Saturation field of competing exchange on a partly triangle-decorated Shastry–Sutherland lattice, J = (1, −1, 1, 1)

Spins 1/2 sit on the infinite Shastry–Sutherland lattice with an extra site joined to both ends of each bond of one kind. Its 2D cell has twelve sites (A1 to A4, B1 to B8), and A2(0,1) is A2 shifted by (0,1) cells. Each cell's 26 bonds form four symmetry classes:
class 1, J₁ = 1: A1–A2, A1–A2(0,1), A1–A4, A1–A4(−1,0), A2–A3, A2–A3(−1,0), A3–A4, A3–A4(0,−1) (original bonds, making a connected net)
class 2, J₂ = −1: A1–B3(−1,0), A1–B8(0,1), A2–B1, A2–B4, A3–B2, A3–B5, A4–B6, A4–B7 (making three-site paths)
class 3, J₃ = 1: A1–B1, A1–B6, A2–B2(−1,0), A2–B8, A3–B4, A3–B7, A4–B3, A4–B5(0,1) (making three-site paths)
class 4, J₄ = 1: A1–A3(−1,1), A2–A4 (original bonds, making dimers)
H = Σ J Sᵢ·Sⱼ − h Σ Sᶻᵢ counts each bond once, with ħ = 1. Bound h*, the least h at which the fully polarized state is a ground state.

Bounds are rounded outwards (lower ones down, upper ones up). Gaps come from the printed bounds.

Let p₁, p₂, p₃, p₄ average the singlet projector Π = 1/4 − S·S by class, and n average ν = 1/2 − Sᶻ. A cell's energy exceeds the polarized state's by −8p₁ + 8p₂ − 8p₃ − 2p₄ + 12hn. Since 0 ≤ Πᵢⱼ ≤ νᵢ + νⱼ, and the antiferromagnetic couplings sum to 7 at A1 and 1 at B1, h* ≤ 7.

Give a magnon, or one flipped spin, the amplitudes u = 4, −4, 4, −4, −1, 1, 1, −1, 1, −1, −1, 1 on A1, A2, A3, A4, B1, B2, B3, B4, B5, B6, B7, B8 in every cell. A bond's Π is then (Δu)²/2, and by class Σ(Δu)² is 8 × 8² = 512, 8 × 3² = 72, 8 × 5² = 200 and 0. So h* ≥ (512 − 72 + 200)/(2 × 72) = 40/9 > 4.444.

This optimized state lies below the polarized one for h under its entry, by interval arithmetic.
state | h* ≥
one magnon, with Bloch phases (0°, 0°) per cell | 4.449
A search for compact bound states of two, three or four magnons found none that beats one magnon.

Spread the coefficients of −8p₁ + 8p₂ − 8p₃ − 2p₄ + 12hn over a cluster to make an operator W, perhaps with added terms whose weights cancel over equivalent places. If W ≥ 0, then summing its symmetry copies shows that no state lies below the polarized one, so h* ≤ h. Here is one of 12 clusters tried with tuned weights, the best trade-off of bound and simplicity in its size range:
I, a class-1 bond with four of its 14 neighbours: A1, A2, A4, B6, A3, B4
The table has the best h at which a search by Newton's method certified each, to 0.001, with the number of free weights in brackets.
cluster | sites | equal weights | tuned weights | added pair terms | added three-site terms | gap relative to 4.449 | seconds
I | 6 | 5.163 | 4.450 (2) | 4.450 (4) | 4.450 (6) | 0.022% | 0.9

At h = 4.45, number the sites of I from 1 to 6 and share out these weights evenly:
Π, class 1, total −8: −4 over 1–2, 3–5; −4 over 1–3, 2–5
Π, class 2, total 8: 8 over 2–6, 3–4
Π, class 3, total −8: −8 over 1–4, 5–6
Π, class 4, total −2: −2 over 2–3
ν, A sites, total 17.8: 12.9 over 1, 5; 4.9 over 2, 3
ν, B sites, total 35.6: 35.6 over 4, 6
With 1 to 6 flipped spins, W's lowest levels are 0.00055, 2.0, 8.1, 16, 35, 53. Interval Cholesky factorization proves W ≥ 0.00054 outside the polarized state, where it vanishes, so h* ≤ 4.45.

So 4.449 ≤ h* ≤ 4.450. The two sides are only 0.001 apart.